The Neumann gap of a polyomino of 14 squares

· · · A · ·
B · C D E F
G H I J · K
L M · N · ·

With ∂ψ/∂n = 0 on the boundary of these 14 unit squares, the continuum −∇² has λ₁ = 0. Bound λ₂. How good are the upper bounds from its area and moments?

Bounds are rounded outwards (lower ones down, upper ones up). Widths and ratios come from the printed bounds.

Let m be the mean of ψ on a square. Over adjacent pairs, Σ(m − m′)² ≤ ∫|∇ψ|², and the variance within the squares is at most ∫|∇ψ|²/π². Adding the variances between and within them gives 1/λ₂ ≤ 1/a + 1/π², where a is the gap of the squares' graph Laplacian.

Dropping CI and LM leaves a tree. Join every pair of squares by its path. By Cauchy–Schwarz, 14/a is at most the largest total length of the paths through one link.

link | smaller side | sizes | each side's summed distances to it | total length
IJ | BGHILM | 6, 8 | 11, 15 | 6×8 + 8×11 + 6×15 = 226
DJ | ACDEFK | 6, 8 | 8, 18 | 6×8 + 8×8 + 6×18 = 220
HI | BGHLM | 5, 9 | 6, 23 | 5×9 + 9×6 + 5×23 = 214
GH | BGL | 3, 11 | 2, 33 | 3×11 + 11×2 + 3×33 = 154
DE | EFK | 3, 11 | 3, 28 | 3×11 + 11×3 + 3×28 = 150
EF | FK | 2, 12 | 1, 39 | 2×12 + 12×1 + 2×39 = 114
FK | K | 1, 13 | 0, 51 | 13 + 51 = 64
BG | B | 1, 13 | 0, 45 | 13 + 45 = 58
GL | L | 1, 13 | 0, 45 | 13 + 45 = 58
HM | M | 1, 13 | 0, 37 | 13 + 37 = 50
AD | A | 1, 13 | 0, 33 | 13 + 33 = 46
CD | C | 1, 13 | 0, 33 | 13 + 33 = 46
JN | N | 1, 13 | 0, 31 | 13 + 31 = 44

So a ≥ 7/113 and λ₂ ≥ 0.0615. The full Laplacian has the diagonal (1, 1, 2, 4, 2, 2, 3, 3, 3, 3, 1, 2, 2, 1). With 0.123 taken off it, the pivots are 0.877, 0.877, 1.88, 2.20, 1.42, 1.17, 1.74, 2.30, 1.72, 1.11, −0.122, 1.15, 0.053, 0.0035. Only K's is negative, so a > 0.123 and λ₂ ≥ 0.121. From above, try a bilinear ψ with these corner values:

  ·   ·   ·  10   9   ·   ·
−20 −20   2   6  11  18  22
−19 −17  −4   2   9  20  23
−18 −16 −10   2   4  24  24
−18 −16 −16   3   3   ·   ·

Summed from A to N, ∫|∇ψ|² = (66 + 34 + 304 + 274 + 502 + 88 + 30 + 628 + 576 + 184 + 60 + 24 + 144 + 10)/6 = 1462/3, ∫ψ² = (2940 + 13012 + 232 + 1900 + 7816 + 15544 + 11040 + 5272 + 504 + 736 + 18660 + 10416 + 7632 + 328)/36 = 24008/9 and ∫ψ = 1/2. Without its mean, ψ gives λ₂ ≤ 0.183. On triangles of diameter h, Crouzeix–Raviart elements with Liu's correction, and conforming linear ones, give these lower and upper bounds:

h | edges | lower | upper | width/upper | time
1 | 97 | 0.138 | 0.187 | 26% | 6 ms
1/2 | 362 | 0.149 | 0.170 | 12% | 10 ms
1/4 | 1396 | 0.1552 | 0.1629 | 4.7% | 20 ms
1/8 | 5480 | 0.1574 | 0.1605 | 1.9% | 0.1 s (also bounding λ₃ to λ₆)

From the picture's lower left corner, the centroid is (39/14, 25/14), the variances of x and y are 1681/588 and 505/588, and their covariance is 24/49. So 4x + y, less its mean, gives λ₂ ≤ 0.337, which is 2.1 times the table's 0.1605. The disc of equal area (Szegő–Weinberger) gives 1.8412²π/14 ≤ 0.761, or 4.7 times.